Weighted cluster bounds for the spinless t–V model on the square lattice with diagonal bonds at n = 5/6

Spinless fermions move on an infinite two-dimensional lattice. The bond vectors, in the lattice basis, are of two types:
  α (sides): (1,0), (0,1), with t = 1, V = 0.5
  β (diagonals): (1,1), (1,−1), with t = 0.5, V = 0.25
Each site has eight bonds.

  H = Σ_bonds [−t T_ij + V n_i n_j],

with T_ij = c†_i c_j + h.c. and n_i = c†_i c_i. There are n = 5/6 fermions per site, and e is the ground-state energy per site. How well do clusters of 2 to 14 sites bound e from below?

Bounds are rounded outwards (lower ones down, upper ones up), and a tiny safety margin can shift even round values. Unless stated otherwise, gaps and percentages come from the printed numbers.

Single bonds. Sharing each site's terms equally among its bonds writes H − μ Σ n_i, with μ = 12, as a sum of two-site operators h.
  α, 2 per cell: h = −T_12 + 0.5 n_1 n_2 − 1.5(n_1 + n_2). With N = 0 to 2 fermions the lowest levels are 0, −2.5 and −2.5.
  β, 2 per cell: h = −0.5 T_12 + 0.25 n_1 n_2 − 1.5(n_1 + n_2). The levels are 0, −2 and −2.75.
A cell has ⟨Σ n_i⟩ = 5/6, so e ≥ 2 × (−2.5) + 2 × (−2.75) + 12 × 5/6 = −0.5000.

Upper bounds come from trial states. Uncorrelated sites, filled at random, have energy 25/24. A Hartree–Fock state with about equal densities on all sites gives e ≤ 0.6965. Separate strips holding 17/20 of the bonds, in matrix-product states of bond dimension 50, give e ≤ 0.7017. A gap is the distance from a lower bound to 0.6965, relative to the energy 25/24 − 0.6965 ≈ 0.3452 gained over the uncorrelated sites.

Anderson's clusters. Averaging a ground state over the lattice's symmetries keeps its energy and gives equivalent terms equal means. So if a cluster operator h has the same total coefficient, for each type of term, as one cell of H − μ Σ n_i, then e − (5/6)μ = ⟨h⟩, which is at least the lowest level λ of h over all sectors of particle number. Each bound has its own best μ, and a cluster's means refer to a mixture of the lowest states of h with the right density. The table gives the lower bound on e when each total is shared equally, and when the shares are optimized. Sites are named by position, so 10 is the site at (1,0).
row | sites | shape | bonds | largest sector | equal weights | optimized | gap | seconds
(a) | 00 01 10 | triangle | 2α 1β | 3 | 0.4999 | 0.4999 | 57% | <0.1
(b) | 00 01 10 11 | complete graph | 4α 2β | 6 | 0.6666 | 0.6666 | 8.7% | <0.1
(c) | 00 01 02 10 11 | five triangles | 5α 3β | 10 | 0.4842 | 0.6666 | 8.7% | <0.1
(d) | 00 01 02 10 11 12 | eight triangles | 7α 4β | 20 | 0.4717 | 0.6666 | 8.7% | <0.1
(e) | 01 02 10 11 12 20 21 | ten triangles | 8α 6β | 35 | 0.4380 | 0.6666 | 8.7% | <0.1
(f) | 00 01 02 10 11 12 21 | ten triangles | 8α 6β | 35 | 0.4245 | 0.6666 | 8.7% | <0.1
(g) | 00 01 02 10 11 12 20 21 | 13 triangles | 10α 7β | 70 | 0.4563 | 0.6666 | 8.7% | <0.1
(h) | 00 01 02 10 11 12 20 21 22 | 16 triangles | 12α 8β | 126 | 0.4552 | 0.6666 | 8.7% | 0.1
(i) | 01 02 03 10 11 12 13 21 22 23 | 18 triangles | 13α 10β | 252 | 0.4603 | 0.6672 | 8.5% | 0.3
(j) | 01 02 10 11 12 13 20 21 22 23 31 32 | 24 triangles | 16α 14β | 924 | 0.4688 | 0.6700 | 7.7% | 0.8
(k) | 00 01 02 03 10 11 12 13 20 21 22 23 | 24 triangles | 17α 12β | 924 | 0.4687 | 0.6707 | 7.5% | 1
(l) | 01 02 03 10 11 12 13 20 21 22 23 30 31 32 | 30 triangles | 20α 16β | 3432 | 0.4917 | 0.6729 | 6.8% | 4
With equal weights (c), (d), (e), (f), (g), (h), (i), (j), (k) and (l) each lose to some smaller cluster. Optimized, (i) with 10 sites beats every equal-weight row. At equal size, optimized (k) beats (j) despite having fewer bonds.

Number the sites as listed, from 1. Row (c) has bonds α 12 14 23 25 45, β 15 24 35. In its certificate, at μ = 5, h is the sum over rows of the coefficient times the average of the operators.
operators | equal share | mean at equal shares (uncertified) | optimized coefficient, rounded
T_ij on α bonds, total −2:
  T_12 | 1/5 | 0.53 | −0.5
  T_14 | 1/5 | −0.12 | −0.5
  T_23 | 1/5 | 0.53 | 0
  T_25 | 1/5 | −0.04 | −0.5
  T_45 | 1/5 | 0.01 | −0.5
T_ij on β bonds, total −1:
  T_15 | 1/3 | 0.02 | −0.5
  T_24 | 1/3 | 0.25 | −0.5
  T_35 | 1/3 | 0.02 | 0
n_i n_j on α bonds, total 1:
  n_1 n_2 | 1/5 | 0.32 | 0.07
  n_1 n_4 | 1/5 | 0.84 | 0.29
  n_2 n_3 | 1/5 | 0.33 | 0.41
  n_2 n_5 | 1/5 | 0.45 | 0.07
  n_4 n_5 | 1/5 | 0.97 | 0.16
n_i n_j on β bonds, total 0.5:
  n_1 n_5 | 1/3 | 0.87 | 0.02
  n_2 n_4 | 1/3 | 0.42 | 0.1
  n_3 n_5 | 1/3 | 0.87 | 0.38
n_i, total −5:
  n_1 | 1/5 | 0.87 | −0.88
  n_2 | 1/5 | 0.45 | −1.15
  n_3 | 1/5 | 0.87 | −0.79
  n_4 | 1/5 | 0.97 | −1.05
  n_5 | 1/5 | 1.00 | −1.13
With 0, 1, 2, … fermions the lowest levels are about 0.00, −2.56, −3.15, −3.500, −3.500, −3.500. The proved minimum gives e ≥ −3.5001 + 5 × 5/6 ≥ 0.6665. Keeping more decimals of the minimum gives 0.6666. Equal weights let ⟨n_4 n_5⟩ exceed ⟨n_1 n_2⟩ by 0.65, and the optimum brings both to about 0.67.

Reweighting (c) gains 0.1824, or 86% of its gap at equal weights. By the unrounded bounds of separate runs, reweighting only T_ij gives 45% of that gain, only n_i n_j gives 25% and only n_i gives 25%. Reweighting all but T_ij gives 25%, all but n_i n_j gives over 99% and all but n_i gives over 99%.

The gap 0.0299 of (c) splits among the terms of H by the difference of their uncertified means:
term | coefficient per site | mean in the bound | in the best trial state | part of the gap
T_ij on α bonds | −2 | 0.1232 | 0.2439 | −0.2414
T_ij on β bonds | −1 | 0.0869 | −0.1606 | 0.2475
n_i n_j on α bonds | 1 | 0.6667 | 0.6796 | 0.0129
n_i n_j on β bonds | 0.5 | 0.6667 | 0.6880 | 0.0107
These approximate parts add up to 0.0297.

Result: 0.6729 ≤ e ≤ 0.6965, a gap of 6.8%. The lower bound comes from row (l), by a separate certificate that is not shown.